²¹⁶Pb in the g9/2–i11/2–j15/2 shell model with a surface delta force

²¹⁶Pb is modelled as eight neutrons outside an inert ²⁰⁸Pb core, in the finite basis of the orbits 1g9/2, 0i11/2 and 0j15/2 at ε = 0, 0.8 and 1.4 MeV. They interact only through the surface delta force −4πA δ(Ω₁₂), with all radial integrals set to 1 and A = 0.12 MeV. Bound the ground-state energy E, the lowest of 1,946,180 levels.

Bounds are rounded outwards (lower ones down, upper ones up). Gaps come from the printed numbers.

Diagonal elements of the interaction V, in MeV:
g9/2–g9/2, J = 0, 2, 4, 6, 8: −0.60, −0.15, −0.08, −0.04, −0.02
g9/2–i11/2, J = 1…10: 0, −0.02, 0, −0.03, 0, −0.06, 0, −0.09, 0, −0.22
g9/2–j15/2, J = 3…12: −0.47, 0, −0.19, 0, −0.12, 0, −0.08, 0, −0.04, 0
i11/2–i11/2, J = 0, 2, 4, 6, 8, 10: −0.72, −0.18, −0.09, −0.06, −0.04, −0.02
i11/2–j15/2, J = 2…13: 0, −0.02, 0, −0.03, 0, −0.05, 0, −0.07, 0, −0.11, 0, −0.24
j15/2–j15/2, J = 0, 2, 4, 6, 8, 10, 12, 14: −0.96, −0.24, −0.13, −0.09, −0.06, −0.04, −0.03, −0.02
Between J = 0 pairs in g9/2, i11/2, j15/2, V ≈ [−0.60, −0.66, −0.76; −0.66, −0.72, −0.83; −0.76, −0.83, −0.96].

Average over all determinants of (g9/2)⁸. Pair counts times means of the unrounded V are 28·(−0.0667) for g9/2–g9/2. With Σε = 0, this centroid gives E ≤ −1.86.

H is the sum over 28 pairs of V + (ε₁ + ε₂)/7, whose lowest eigenvalues are at least −2.052 (J = 0⁺), −0.386 (J = 2⁺), −0.284 (J = 3⁻) and −0.177 (J = 4⁺). So E ≥ 28·(−2.052) ≥ −57.46. By Yang's bound one pair state holds at most 8·32/(2·38) = 64/19 pairs, so filling the multiplets gives E ≥ (64/19)·(−2.052) + (320/19)·(−0.386) + (148/19)·(−0.284) ≥ −15.63.

Minimizing ⟨H⟩ over two-body density matrices that obey necessary conditions gives a lower bound. Coupled to good angular momentum, the matrix has 91 entries. D, Q and G require ⟨O†O⟩ ≥ 0 for O = aa, a†a† and a†a, and T1 and T2 require ⟨O†O + OO†⟩ ≥ 0 for a†a†a† and a†a†a, in blocks labelled by the rank and parity of O. Where a row's optimum clearly violates a block not yet imposed, one is named.
conditions | blocks, largest size | E ≥ | gap | violated eigenvalue | time
D | 25, 4 | −57.433 | 2087% | G(1⁺): −1.6 | 30 ms
DQ | 50, 4 | −57.433 | 2087% | G(1⁺): −1.6 | 80 ms
DG | 53, 5 | −4.502 | 4.0% | Q(4⁺): −0.056 | 0.1 s
DQG | 78, 5 | −4.502 | 4.0% | T2(5/2⁺): −0.21 | 0.2 s
+T1 | 117, 24 | −4.501 | 3.9% | T2(5/2⁺): −0.11 | 0.7 s
+T2 | 160, 73 | −4.418 | 0.67% | – | 6 s
From above, Hartree–Fock (0.1 s) gives −2.018, seniority 0 (15 states, 8 ms) gives −4.391 and diagonalization in the better parity sector (973,142 states, 42 s) gives −4.401. So −4.418 ≤ E ≤ −4.401 MeV, with the lower bound from the +T2 row, whose own certificate isn't printed. Gaps to that upper bound are shares of 2.541 MeV, the trial state's gain below the centroid.

In the trial state, the DQG certificate's squares make up its gap of 0.101 MeV (D 64%, G 35%, Q 1%). Of its 28 G blocks, these matter most. Listed, from unrounded values, are the lowest eigenvalue at the DQ optimum, the MeV lost if the block is dropped, its squares' value in the trial state, and the main transitions in its leading square.
block | eigenvalue | loss | value | transitions
(1⁺) | −1.55 | 1.8 | 0.004 | 57% j15/2→j15/2, 24% g9/2→g9/2, 14% i11/2→g9/2
(3⁻) | −1.30 | 0.085 | 0.01 | 72% j15/2→g9/2, 14% j15/2→i11/2, 8% g9/2→j15/2
(7⁺) | −1.55 | 0.073 | 0.003 | 59% j15/2→j15/2, 35% g9/2→g9/2
(5⁺) | −1.55 | 0.047 | <0.001 | 73% j15/2→j15/2, 23% g9/2→g9/2
(3⁺) | −1.55 | 0.030 | 0.001 | 54% j15/2→j15/2, 25% g9/2→g9/2, 16% i11/2→i11/2
(2⁻) | −1.17 | 0.0085 | <0.001 | 69% j15/2→i11/2, 31% i11/2→j15/2

The orbits' occupations (uncertified), and the number of pairs in the fullest J = 0 state, with I the total spin:
optimum | g9/2 | i11/2 | j15/2 | pairs | ⟨I²⟩
DQ | 2.59 | 2.51 | 2.90 | 28.00 | −2032.3
DQG | 5.49 | 1.56 | 0.95 | 2.75 | 0.0
+T1 | 5.49 | 1.56 | 0.95 | 2.75 | 0.0
+T2 | 5.41 | 1.61 | 0.97 | 2.78 | 0.2
Hartree–Fock | 8.00 | <0.001 | 0 | 0.80 | 9.0
seniority 0 | 5.36 | 1.65 | 0.99 | 2.81 | 0
diagonalization | 5.39 | 1.63 | 0.98 | 2.79 | 0

With ⟨H⟩ ≤ −4.4 added, the last rung proves that the lowest state has, on average, 5.06 to 5.76 nucleons in g9/2, 1.33 to 1.91 in i11/2 and 0.77 to 1.19 in j15/2. So g9/2 holds at least 2.24 fewer than the 8 of simple filling.